Ground state of 11 particles with the inverse-cube repulsion 1/r³ on an open cylinder

11 identical classical particles lie on the cylinder ρ = 1, 0 ≤ z ≤ 4 (ρ is the distance from the z axis). Each of the 55 pairs adds v = 1/r³, with r the straight-line distance. Enclose the lowest energy E₀ over all configurations.

Bounds are rounded outwards (lower ones down, upper ones up). Gaps come from the printed bounds.

The tangent in r² at r = 3.32 gives v ≥ 0.068316 − 0.0037188r² (rounded outwards). All points lie in a ball of squared radius 5, so Σ_pairs r² ≤ 605, and E₀ ≥ 1.50. A regular 11-gon at ρ = 1 has the distances 0.563, 1.081, 1.511, 1.819, 1.98. Unrounded, they give v = 5.59, 0.791, 0.290, 0.166, 0.129, so E₀ ≤ 76.7.

The best of 600 numerical descents (point group C2), with its particles grouped by place on the meridian, and with distances and energies from the unrounded positions:
particles | ρ | z | azimuths φ (°) | nearest r | Σv within
4 | 1 | 0 | 0 90 179 270 | 1.41 to 1.42 | 1.664
3 | 1 | 1.98 to 2.02 | 82 202 322 | 1.732 | 0.577
4 | 1 | 4 | 44 135 225 314 | 1.41 to 1.42 | 1.664
Pairs between rows add 0.912 (1 with 2), 0.212 (1 with 3), 0.912 (2 with 3). The total, verified and rounded up, gives E₀ ≤ 5.95.

Let K(x, x′) = Σ_m K_m(s, s′) cos m(φ − φ′), s being the place on the meridian. If each K_m is a positive semidefinite form in a few functions of s, then Σ_ij K, with i = j included, is a sum of squares. Subtracting it and sharing the one-body terms among the pairs gives E₀ ≥ 55 min [v − 2K(x, x′) + W(x) + W(x′)] with W = −K(x, x)/10. With functions adapted to the trial configuration above, a semidefinite program picks K at sampled positions, and the minimum is then bounded rigorously on small cells that cover all positions. Its dual, the relaxed optimum, is a pair distribution that no configuration need have. The table gives its (uncertified) particle count and mean z in zones cut midway between the rows above. Gaps are relative to 11a|v′(a)| = 11.8, with a = 1.41 the median nearest distance.
functions for m = 0, 1, … | relaxed optimum | lower bound | gap | seconds
4 2 | 4.21 at ≈0, 2.58 at 2, 4.21 at 4 | 4.10 | 16% | 5.9
5 3 2 | 3.91 at ≈0, 3.2 at 2, 3.89 at 4 | 5.14 | 6.9% | 6.0
6 5 4 3 | 3.57 at 0.04, 3.85 at 2, 3.58 at 3.96 | 5.73 | 1.9% | 6.7
9 7 7 5 4 1 | 3.5 at ≈0, 4 at 2, 3.5 at 4 | 5.80 | 1.3% | 7.9
11 10 10 9 8 6 5 1 | 3.49 at ≈0, 4.03 at 2, 3.48 at 4 | 5.83 | 1.0% | 10

A harmonic costs nothing on a thin ring where its own sum vanishes. On the trial's first row of 4, the unrounded angles give Σ_ij cos m(φ − φ′) = 0.0002, 2×10⁻⁶, 0.001, 16, 0.004, 2×10⁻⁵, 0.01 for m = 1 to 7. Of the best kernel's gap of 0.12 (with shares from unrounded values), 49% is the trial's Σ_ij K, led by m = 0 (33%) and m = 3 (15%). Passing from sampled positions to whole cells loses 1%, and the rest is pairs above the minimum.

The number n of particles with 1 < z < 3 is 3 in the trial and 4.03 in the best kernel's relaxed optimum. Once n is fixed, pairs with two, one or no particles there can have separate minima. For n = 3 a new kernel gives 3 × 0.07616 + 24 × 0.10594 + 28 × 0.11053 ≥ 5.86. One more kernel is made for n = 0 to 2 together and one for n = 4 to 11 together (35 s in all), and each n takes the best bound from any kernel, the earlier ones included:
n | E, at least
0 | 6.28
1 | 6.16
2 | 5.99
3 | 5.86
4 to 9 | 5.83
10 to 11 | 5.84
Bounds above 5.95 rule out all but n = 3 to 11 for a ground state. In all, 5.83 ≤ E₀ ≤ 5.95, a gap of 1.0% against the tangent's 38%.